Two electrons in a double well, in one dimension

Two electrons (ħ = m = 1) move in the continuum on the whole line, in the potential v(x) = −2/cosh²((x + 1)/0.75) − 2.5/cosh²((x − 1)/0.75). They have the softened Coulomb repulsion w(r) = 1/√(r² + 0.0625). E is the lowest singlet, and E′ the lowest triplet.

Bounds, including those on v, orbital energies and Onsager's cost, are rounded outwards (lower ones down, upper ones up). Gaps come from the printed numbers.

Cutting the line at ±7 with Neumann conditions can only lower E, and v ≥ −0.001 outside. With one or two electrons out there, their repulsion dropped and the rest bounded as below, the energy is at least −1.567 − 0.001 = −1.568 or −2 × 0.001 = −0.002. So a lower bound for |x| < 7 holds on the whole line, up to −1.568.

Inside the cuts, orbitals 1 to 7 have energies of at least −1.567, −1.003, −0.052, 0.034, 0.102, 0.309, 0.535. Dropping w gives E ≥ −2 × 1.567 = −3.134.

Onsager: w is positive definite, so the two electrons with countercharges 0.5 and 0.6 at −1 and 1 have energy ≥ 0, self-terms included. In place of their repulsion, v gains 0.5w(|x + 1|) + 0.6w(|x − 1|), at a cost of ½(2 + 0.5² + 0.6²)w(0) + 0.3w(2) ≤ 5.369. The new levels inside the cuts give E ≥ −2 × 0.022 − 5.369 = −5.413, worse than dropping w.

A preliminary trial state gives E ≤ −2.1. Bazley's inequality w ≥ P[P(w + c)⁻¹P]⁻¹P − c holds for any projection P and shift c > 0. If P keeps the orbital products with energy under the cutoff −2.1 + c, all others stay at or above −2.1, and a finite matrix gives the bound. For the orbitals (1,1) alone, ⟨w⟩ ≈ 1.600 would become 1/0.6080 − 0.5 ≈ 1.145 at c = 0.5. The cutoff −1.6 keeps (1,1), (1,2), (1,3) and (2,2), where 1/(w + 0.5) ≈ [[0.608, −0.125, 0.093, −0.160], [−0.125, 0.652, −0.090, 0.146], [0.093, −0.090, 1.032, −0.099], [−0.160, 0.146, −0.099, 0.714]]. From unrounded entries and orbital energies, H becomes [[−1.830, 0.257, −0.107, 0.337], [0.257, −1.414, 0.096, −0.267], [−0.107, 0.096, −1.122, 0.095], [0.337, −0.267, 0.095, −0.962]], which gives −2.135. The best trial state's main configurations in the first eight orbitals have these uncertified weights.
orbitals | energy | in that matrix's lowest state | in the best trial state (hard-wall orbitals)
(1,1) | −2 × 1.567 = −3.134 | 0.6607 | 0.5985
(1,2) | −1.567 − 1.003 = −2.570 | 0.1932 | 0.2110
(2,2) | −2 × 1.003 = −2.006 | 0.1204 | 0.1378
(1,3) | −1.567 − 0.052 = −1.619 | 0.0257 | 0.0414
(1,5) | −1.567 + 0.102 = −1.465 | left out | 0.0058
(2,3) | −1.003 − 0.052 = −1.055 | left out | 0.0012
(1,7) | −1.567 + 0.535 = −1.032 | left out | 0.0011
all others | – | under 0.0005 | 0.0032

Rayleigh–Ritz with walls at ±7 gives upper bounds, and gaps are relative to w's effect, 1.03.
c | cutoff | Neumann states | lower | upper | gap | time
0.5 | −1.6 | 4 | −2.135 | −2.081 | 5.2% | 50 ms
1.5 | −0.6 | 13 | −2.119 | −2.098 | 2.0% | 40 ms
3 | 0.9 | 36 | −2.1128 | −2.1047 | 0.79% | 50 ms
10 | 7.9 | 155 | −2.1096 | −2.1084 | 0.12% | 80 ms
30 | 27.9 | 479 | −2.10910 | −2.10899 | 0.011% | 0.32 s
At the fixed cutoff 7.9, c = 0.5 gives −2.11417, c = 5 gives −2.11033, c = 10 gives −2.10954 and c = 11 gives only the omitted states' 7.9 − 11 = −3.1. Altogether −2.10910 ≤ E ≤ −2.10899.

The same method encloses the other state.
state | bound without w (inside the cuts) | main orbitals and weight | lower | upper | minus E
lowest triplet | −2.570 | (1,2), 98% | −2.020261 | −2.020232 | [0.088729, 0.088868]

Other repulsions give:
w | E | E′ − E
0.1/√(r² + 0.0625) | [−2.97971, −2.97968] | [0.46860, 0.46865]
0.25/√(r² + 0.0625) | [−2.77557, −2.77550] | [0.35036, 0.35045]
0.5/√(r² + 0.0625) | [−2.50061, −2.50049] | [0.21467, 0.21481]
1.5/√(r² + 0.0625) | [−1.81170, −1.81162] | [0.04180, 0.04194]